A ground-state bootstrap for a spin-½ chain with XXZ, ZXX, XZX, YY and X terms

Each site n ∈ ℤ has a spin ½, with Pauli matrices Xₙ, Yₙ, Zₙ, and

H = Σₙ [XₙXₙ₊₁Zₙ₊₂ + ZₙXₙ₊₁Xₙ₊₂ + XₙZₙ₊₁Xₙ₊₂ − 0.5 YₙYₙ₊₁ + 0.75 Xₙ].

Without a trial state, bound ⟨YₙYₙ₊₁⟩ and the energy per site, e, in every translation-invariant ground state.

Bounds are rounded outwards (lower ones down, upper ones up). Widths and percentages come from the printed bounds.

A ground state is stationary and no local operator A can lower its energy, so ⟨[H, A]⟩ = 0 and ⟨A†[H, A]⟩ ≥ 0. Here

[H, Xₙ] = 2i(0.5Yₙ₋₁Zₙ + 0.5ZₙYₙ₊₁ + Xₙ₋₂Xₙ₋₁Yₙ + Xₙ₋₁YₙXₙ₊₁ + YₙXₙ₊₁Xₙ₊₂),
[H, Yₙ] = 2i(0.75Zₙ − Xₙ₋₂Xₙ₋₁Xₙ + Xₙ₋₂Zₙ₋₁Zₙ + Zₙ₋₂Xₙ₋₁Zₙ − Xₙ₋₁XₙXₙ₊₁ + Xₙ₋₁ZₙZₙ₊₁ + Zₙ₋₁ZₙXₙ₊₁ − XₙXₙ₊₁Xₙ₊₂ + ZₙXₙ₊₁Zₙ₊₂ + ZₙZₙ₊₁Xₙ₊₂),
[H, Zₙ] = 2i(−0.75Yₙ − 0.5Yₙ₋₁Xₙ − 0.5XₙYₙ₊₁ − Xₙ₋₂Zₙ₋₁Yₙ − Zₙ₋₂Xₙ₋₁Yₙ − Xₙ₋₁YₙZₙ₊₁ − Zₙ₋₁YₙXₙ₊₁ − YₙXₙ₊₁Zₙ₊₂ − YₙZₙ₊₁Xₙ₊₂).

A semidefinite program over locally translation-invariant density matrices on four spins gives only ⟨YₙYₙ₊₁⟩ ≥ −1. Each line adds one equation, or the real part of one inequality, rescaled and with its strings translated to the origin. It was picked for its gain and brevity, from up to 12 violated ones tried at that step. Its value at the previous optimum and the program's new bound follow.
- A = 2X₂ − iY₁Z₂: ⟨3X₁ − 10Y₁Y₂ + 4Y₁Y₃ + 14X₁X₂Z₃ + 6X₁Z₂X₃ + 2Z₁X₂X₃⟩ ≤ −4 (was 14.00), and now ⟨YₙYₙ₊₁⟩ ≥ −0.437.
- A = Z₁Y₂: ⟨2X₁ + 3Y₁Y₂ − 4Z₁X₂ − 3Z₁Z₂ − 4X₁Z₃ + 2Y₁X₂Y₃ + 4X₁Z₂Y₃Y₄ + 4Z₁X₂X₃X₄ + 4Z₁X₂Y₃Y₄ − 4Z₁Z₂X₃Z₄ − 4Z₁Z₂Z₃X₄⟩ = 0 (was −5.31), and now ⟨YₙYₙ₊₁⟩ ≥ −0.414.
- A = 2X₁ − iZ₁Y₂: ⟨3X₁ − 10Y₁Y₂ + 4Y₁Y₃ + 2X₁X₂Z₃ + 6X₁Z₂X₃ + 14Z₁X₂X₃⟩ ≤ −4 (was −1.21), and now ⟨YₙYₙ₊₁⟩ ≥ −0.405.
- A = Y₁Z₂: ⟨2X₁ − 4X₁Z₂ + 3Y₁Y₂ − 3Z₁Z₂ − 4Z₁X₃ + 2Y₁X₂Y₃ + 4X₁X₂X₃Z₄ − 4X₁Z₂Z₃Z₄ + 4Y₁Y₂X₃Z₄ + 4Y₁Y₂Z₃X₄ − 4Z₁X₂Z₃Z₄⟩ = 0 (was −2.04), and now ⟨YₙYₙ₊₁⟩ ≥ −0.400.

Starting afresh from e ≤ 2.043:
- A = Y₁: ⟨X₁ + 4X₁X₂Z₃ + 4X₁Z₂X₃ + 4Z₁X₂X₃⟩ ≤ 0 (was 7.26), and now e ≤ 0.650.
- A = Z₂ + iZ₁Y₂: ⟨25X₁ + 6Z₁ − 4X₁Z₂ − 8Y₁Y₂ + 12X₁X₂Z₃ + 20X₁Z₂X₃ + 20Z₁X₂X₃ + 8Z₁X₃Z₄ + 8Z₁Z₃X₄⟩ ≤ 0 (was 19.12), and now e ≤ 0.373.
- A = 2Z₁ + iX₁Y₂: ⟨15X₁ − 20Y₁Y₂ + 8Y₁Y₃ + 48X₁X₂Z₃ + 24X₁Z₂X₃ + 24Z₁X₂X₃ + 32Z₁Z₂Z₃⟩ ≤ −8 (was 26.33), and now e ≤ 0.252.
The short conditions tried left ⟨YₙYₙ₊₁⟩ ≤ 1 almost or wholly unchanged.

The state may be averaged over complex conjugation and over the Pauli strings that commute with H, which settles many equations. With the remaining ones that fit the window (for single strings A within it), and the inequalities of all A on k adjacent spins, the bounds are as follows. Widths are those of e, relative to the estimate |e| ≈ 2.30226 from the trial state below.

spins | k | equations | ⟨YₙYₙ₊₁⟩ | e | width / |e| | time
3 | 1 | 1 | −1 to 1 | −3.570 to 0.147 | 161% | 0.04 s
4 | 2 | 5 | −0.312 to 0.994 | −2.422 to −0.224 | 95% | 0.1 s
5 | 3 | 22 | 0.172 to 0.783 | −2.3898 to −0.934 | 63% | 2 s
6 | 3 | 92 | 0.238 to 0.686 | −2.388 to −0.963 | 62% | 24 s

A matrix-product state of bond dimension 32 has ⟨YₙYₙ₊₁⟩ = 0.4383 and proves e ≤ −2.30226. On five spins:

conditions | ⟨YₙYₙ₊₁⟩
equations only | −0.812 to 0.974
equations, k = 1 | −0.622 to 0.974
equations, k = 2 | −0.270 to 0.970
equations, k = 3 | 0.172 to 0.783
e ≤ −2.30226 only | 0.316 to 0.683
equations, k = 3, e ≤ −2.30226 | 0.412 to 0.574

The interval from commutators, of width 0.611, is 1.7 times wider than the one from the trial energy, of width 0.367. On five spins positivity alone gives e ≥ −2.3906, and commutators raise that to −2.3898, closing about 0.9% of its gap to −2.30226. Without a trial state, the best bounds are 0.238 ≤ ⟨YₙYₙ₊₁⟩ ≤ 0.686 and −2.388 ≤ e ≤ −0.963. They come from the first table's row for six spins. The programs' certificates are not printed.